A one-dimensional cluster A₃B₃ with contact forces

The real line holds three bosons A of mass 1 and three bosons B of mass 2. H = Σpᵢ²/2mᵢ + Σgᵢⱼδ(xᵢ − xⱼ) over 15 pairs (ħ = 1), where g(AA) = −3, g(AB) = −2 and g(BB) = −1. Is A₃B₃ stable, and where is the bottom E of its spectrum?

Decimal bounds, including those on the margin of stability, are rounded outwards (lower ones down, upper ones up). Percentages come from the printed bounds.

A pair of reduced mass μ has the cusp exp(−κ|x|), with κ = −μg: κ(AA) = 3 × 1/2 = 3/2, κ(AB) = 2 × 2/3 = 4/3 and κ(BB) = 1 × 1 = 1. So A₂ is bound at −½ × 3/2 × 3 = −9/4, AB is bound at −½ × 4/3 × 2 = −4/3 and B₂ is bound at −½ × 1 × 1 = −1/2.

Hall–Post: the internal kinetic energy is the sum of the pairs' relative ones with weights (mᵢ + mⱼ)/9, and each weight divides that pair's energy. That gives E ≥ −3 × (9/4)/(2/9) − 9 × (4/3)/(1/3) − 3 × (1/2)/(4/9) = −279/4 = −69.7500.

Barta: E is at least the least Hψ/ψ of any positive ψ. The product ψ of the 15 cusps cancels every δ, and decays in each gap at the rate a = Σκ of the pairs spanning it. With vᵢ = −∂ᵢ ln ψ/mᵢ, the ten orderings up to reflection have
ordering | a | v | Hψ/ψ = −Σ½mv² | probability
AAABBB | 7, 11, 12, 10, 6 | −7, −4, −1, 1, 2, 3 | −47 | 0.0951
AABABB | 7, 11, 35/3, 10, 6 | −7, −4, −1/3, 5/3, 2, 3 | −47 | 0.0978
AABBAB | 7, 11, 35/3, 31/3, 6 | −7, −4, −1/3, 2/3, 13/3, 3 | −463/9 | 0.0947
AABBBA | 7, 11, 35/3, 31/3, 7 | −7, −4, −1/3, 2/3, 5/3, 7 | −181/3 | 0.0812
ABAABB | 7, 31/3, 35/3, 10, 6 | −7, −5/3, −4/3, 5/3, 2, 3 | −383/9 | 0.1041
ABABAB | 7, 31/3, 35/3, 31/3, 6 | −7, −5/3, −4/3, 2/3, 13/3, 3 | −47 | 0.1008
ABABBA | 7, 31/3, 35/3, 31/3, 7 | −7, −5/3, −4/3, 2/3, 5/3, 7 | −503/9 | 0.0864
ABBAAB | 7, 31/3, 35/3, 31/3, 6 | −7, −5/3, −2/3, 4/3, 13/3, 3 | −47 | 0.1008
BAAABB | 6, 31/3, 35/3, 10, 6 | −3, −13/3, −4/3, 5/3, 2, 3 | −101/3 | 0.1215
BAABAB | 6, 31/3, 35/3, 31/3, 6 | −3, −13/3, −4/3, 2/3, 13/3, 3 | −343/9 | 0.1176
The least value, in AABBBA, proves E ≥ −181/3 ≥ −60.3334. The probabilities go as 1/Πa, and averaging with their unrounded values gives E ≤ −46.1425.

The v need not be a gradient. Squaring ∂ᵢ + mᵢvᵢ proves E ≥ −max Σ½mv² whenever the separation speeds of two neighbours, before and after their exchange, add up to at least −2g: 6 for AA, 4 for AB and 2 for BB. The optimum rounds to this, with v reversed and negated in mirror images.
ordering | v | Σ½mv²
AAABBB | −7.01, −4.01, −1.01, 1, 2, 3 | 47.12015
AABABB | −6.83, −3.83, −0.7, 1.29, 2.2, 3.2 | 47.06095
AABBAB | −6.64, −3.64, −0.52, 0.48, 3.57, 3.39 | 47.03495
AABBBA | −6.44, −3.44, −0.33, 0.67, 1.67, 5.85 | 47.11155
ABAABB | −6.66, −2.38, −1.51, 1.49, 2.37, 3.37 | 47.0661
ABABAB | −6.47, −2.22, −1.34, 0.66, 3.78, 3.57 | 47.08135
ABABBA | −6.27, −2.03, −1.14, 0.86, 1.86, 6.07 | 47.0488
ABBAAB | −6.27, −2.03, −1.03, 0.97, 3.97, 3.73 | 47.10205
BAAABB | −4.06, −4.34, −1.34, 1.66, 2.53, 3.53 | 47.0388
BAABAB | −3.91, −4.16, −1.16, 0.84, 3.97, 3.73 | 47.11265
In AABBBA, for instance, AA has 2 × 3 = 6, AB has 3.11 + 0.89 = 4 with ABABBA, BB has 2 × 1 = 2 and BA has 4.18 − 0.18 = 4 with AABBAB. Hence E ≥ −47.12015.

For an upper bound, let the rate in a gap depend freely on the two groups that it separates: a = 6.6 for A–A₂B₃, 6.8 for B–A₃B₂, 10.6 for A₂–AB₃, 10.7 for AB–A₂B₂, 10.8 for B₂–A₃B, 12 for A₃–B₃ and 12.1 for A₂B–AB₂.
ordering | probability, rounded to sum to 1 | v | Σ½mv² | contacts Σga
AAABBB | 0.1007 | −6.6, −4, −1.4, 0.6, 2, 3.4 | 46.68 | −19.8 − 31.8 − 24 − 10.8 − 6.8 = −93.2
AABABB | 0.0999 | −6.6, −4, −0.75, 1.3, 2, 3.4 | 46.75 | −19.8 − 21.2 − 24.2 − 21.6 − 6.8 = −93.6
AABBAB | 0.1008 | −6.6, −4, −0.75, 0.7, 3.9, 3.4 | 50.00 | −19.8 − 21.2 − 12.1 − 21.4 − 13.6 = −88.1
AABBBA | 0.1039 | −6.6, −4, −0.75, 0.7, 2.05, 6.6 | 56.82 | −19.8 − 21.2 − 12.1 − 10.7 − 13.2 = −77
ABAABB | 0.0990 | −6.6, −2.05, −1.4, 1.3, 2, 3.4 | 43.37 | −13.2 − 21.4 − 36.3 − 21.6 − 6.8 = −99.3
ABABAB | 0.0999 | −6.6, −2.05, −1.4, 0.7, 3.9, 3.4 | 46.62 | −13.2 − 21.4 − 24.2 − 21.4 − 13.6 = −93.8
ABABBA | 0.1029 | −6.6, −2.05, −1.4, 0.7, 2.05, 6.6 | 53.44 | −13.2 − 21.4 − 24.2 − 10.7 − 13.2 = −82.7
ABBAAB | 0.0999 | −6.6, −2.05, −0.7, 1.4, 3.9, 3.4 | 46.62 | −13.2 − 10.7 − 24.2 − 32.1 − 13.6 = −93.8
BAAABB | 0.0961 | −3.4, −3.9, −1.4, 1.3, 2, 3.4 | 36.55 | −13.6 − 32.1 − 36.3 − 21.6 − 6.8 = −110.4
BAABAB | 0.0969 | −3.4, −3.9, −1.4, 0.7, 3.9, 3.4 | 39.80 | −13.6 − 32.1 − 24.2 − 21.4 − 13.6 = −104.9
The unrounded entries give E ≤ −46.6831, and sums of 3, 8 and 24 such functions, which lack in–out correlation between identical particles, give −46.7248, −46.7701 and −46.7837 (1.0 s).

Against E ≤ −46.7837, relative gaps are 49% for Hall–Post, 29% for Barta and 0.63% for the unrounded v, whose bound is −47.0781 (20 ms). Uncertified, the optimum's multipliers (and the trial state) give probability 0.122 (0.108) to AABBBA, 0.117 (0.107) to ABABBA and 0.105 (0.103) to AABBAB, the trial state's three likeliest orderings, while ⟨δ⟩ is 3.13 (3.08) for AA, 3.15 (3.13) for AB and 3.08 (3.16) for BB.

The same bound on the fragments gives thresholds of at least −30.4812 for B + A₃B₂, at least −23.3878 for A + A₂B₃, at least −18.4399 for B₂ + A₃B, at least −14.7923 for AB + A₂B₂, at least −11.3642 for A₂ + AB₃, −11 for A₃ + B₃ and at least −10.7815 for A₂B + AB₂. So A₃B₃ is stable, by at least 16.3025, or about 35% of |E|.